Is there a gap in a qubit chain with the moves 001 ↔ 100 and 101 ↔ 110?

Each site of an infinite chain has the states |0⟩, |1⟩, and H = Σhᵢ, where hᵢ acts on 3 consecutive sites as P₁ + P₂, with orthogonal projectors on
P₁: 2|001⟩ + |100⟩
P₂: 2|101⟩ − |110⟩
Bound Δ, the infimum of the positive spectrum over all finite defects and domain walls between zero-energy states.

All bounds are rounded outwards (lower ones down, upper ones up). The percentage width comes from the printed bounds, as does the percentage after “at least”, which is rounded down.

The moves conserve the count N(1). Up to period 3, the repeating patterns on which no term acts are 0 and 1.

Upper bounds. H maps a finite defect in such patterns only to other shapes and positions of it, and any positive level among these is at least Δ (z is the Bloch phase per step, tried at ±1). A search of hundreds of defects for low levels gave these examples:
- …000 1 000… only hops, in steps of 2. On it 5H = 5 + 2z + 2z⁻¹. At z = −1 this is 1/5.
- …111 0000101 000… reaches more than 1000 shapes. Keeping 3, 10, 40, 200, 1000 of them, always adding the narrowest neighbour (widths up to 7, 7, 7, 9, 11), and minimizing ⟨H²⟩/⟨H⟩, which ignores zero modes, gives Δ ≤ 1.70, 0.395, 0.126, 0.0615, 0.0436.

On 4 sites, h₁+h₂ splits the strings on which it acts into connected classes:
0001 0100 (and 2 more with this spectrum): [[4,2], [2,1]]/5, eigenvalues 0, 1
0011 1001 1010 1100: [[4,2,0,0], [2,5,0,2], [0,0,4,−2], [0,2,−2,2]]/5, characteristic polynomial x(x − 1)(5x² − 10x + 4), eigenvalues 0, (5 − √5)/5, 1, (5 + √5)/5
1011 1101 1110: [[4,−2,0], [−2,5,−2], [0,−2,1]]/5, eigenvalues 0, 3/5, 7/5

On 5 sites, h₁+h₂+h₃ has these classes:
00001 00100 10000 (and 1 more with this spectrum): [[4,2,0], [2,5,2], [0,2,1]]/5, eigenvalues 0, 3/5, 7/5
00010 01000: [[4,2], [2,1]]/5, eigenvalues 0, 1
00011 01001 01010 01100: [[4,2,0,0], [2,5,0,2], [0,0,4,−2], [0,2,−2,2]]/5, characteristic polynomial x(x − 1)(5x² − 10x + 4), eigenvalues 0, (5 − √5)/5, 1, (5 + √5)/5
00101 00110 10001 10010 10100 11000: [[8,−2,2,0,0,0], [−2,5,0,2,0,0], [2,0,5,0,2,0], [0,2,0,5,0,2], [0,0,2,0,5,−2], [0,0,0,2,−2,2]]/5, eigenvalues 0, 3/5 (×2), 7/5 (×2), 2
00111 10011 10101 10110 11001 11010 11100: [[4,2,0,0,0,0,0], [2,5,0,0,2,0,0], [0,0,8,−2,−2,0,0], [0,0,−2,5,0,−2,0], [0,2,−2,0,6,0,2], [0,0,0,−2,0,5,−2], [0,0,0,0,2,−2,2]]/5, eigenvalues 0.0291, 0.387, 0.579, 1.07, …
10111 11011 11101 11110: [[4,−2,0,0], [−2,5,−2,0], [0,−2,5,−2], [0,0,−2,1]]/5, characteristic polynomial x(x − 1)(25x² − 50x + 17), eigenvalues 0, (5 − 2√2)/5, 1, (5 + 2√2)/5

Lower bounds. Let εₘ be the least nonzero level of m consecutive terms with open ends. Terms more than 2 apart commute, so their products are ≥ 0, and ‖h‖ ≤ 1. Squaring the block and adding its translates, as Knabe did, then gives Δ ≥ (mεₘ − 2²)/(m − 2), which no length below makes positive. More flexibly, a semidefinite program makes Σᵢⱼhᵢhⱼ/(m − |i − j|) − γΣhᵢ/m + Y⊗1 − 1⊗Y ≥ 0 on the block, where Y acts on the excited states of m − 1 terms, within each class of strings that they connect. Over all translates Y cancels and only distant products are missing, so H² ≥ γH and Δ ≥ γ.
m | largest matrix | εₘ ≥ | in the class of | unknowns in Y | γ | seconds
3 | 7 | 0.0291 | 00111 | 12 | fails (≈ −0.90) | 0.03
4 | 13 | 0.0277 | 001011 | 62 | fails (≈ −0.77) | 0.04
5 | 24 | 0.0277 | 0001011 | 258 | 0.00617 | 0.1
6 | 46 | 0.0286 | 00001011 | 982 | 0.0265 | 0.7
7 | 86 | 0.0285 | 000000111 | 3672 | 0.0344 | 13
8 | 166 | 0.0284 | 0000001011 | – | not run | 0.08
9 | 314 | 0.0284 | 00000000111 | – | not run | 0.2

What mattered at m = 6. Each version of that inequality is limited by a worst block state (uncertified), whose products at distance 0, 1, … add up to about the best γ, in units of its energy. With Y = 0 it has ≈0, 46, 1, 51, <1, 2% of its energy on successive terms, whereas Y forces equal shares.
version | % of its energy in the leading parts of h | products by distance | γ
Y = 0 | P₂: 92, P₁: 8 | 1.000, −0.024, −1.444, 0.009, 0.044, ≈0 | none
no products beyond distance 2 | P₂: 90, P₁: 10 | 1.000, −0.199, −0.943 | none
full | P₂: 87, P₁: 13 | 1.0000, −0.1029, −0.9592, 0.0613, 0.0267, 0.0006 | 0.0265

So 0.0344 ≤ Δ ≤ 0.0436, a width of 21% of the upper bound. The level ε₉ ≤ 0.0285, with 44, 1, 50, 1, 4, <1, <1, ≈0, ≈0% of its energy on successive terms, lies at least 17% below Δ: the ends put it inside the bulk gap.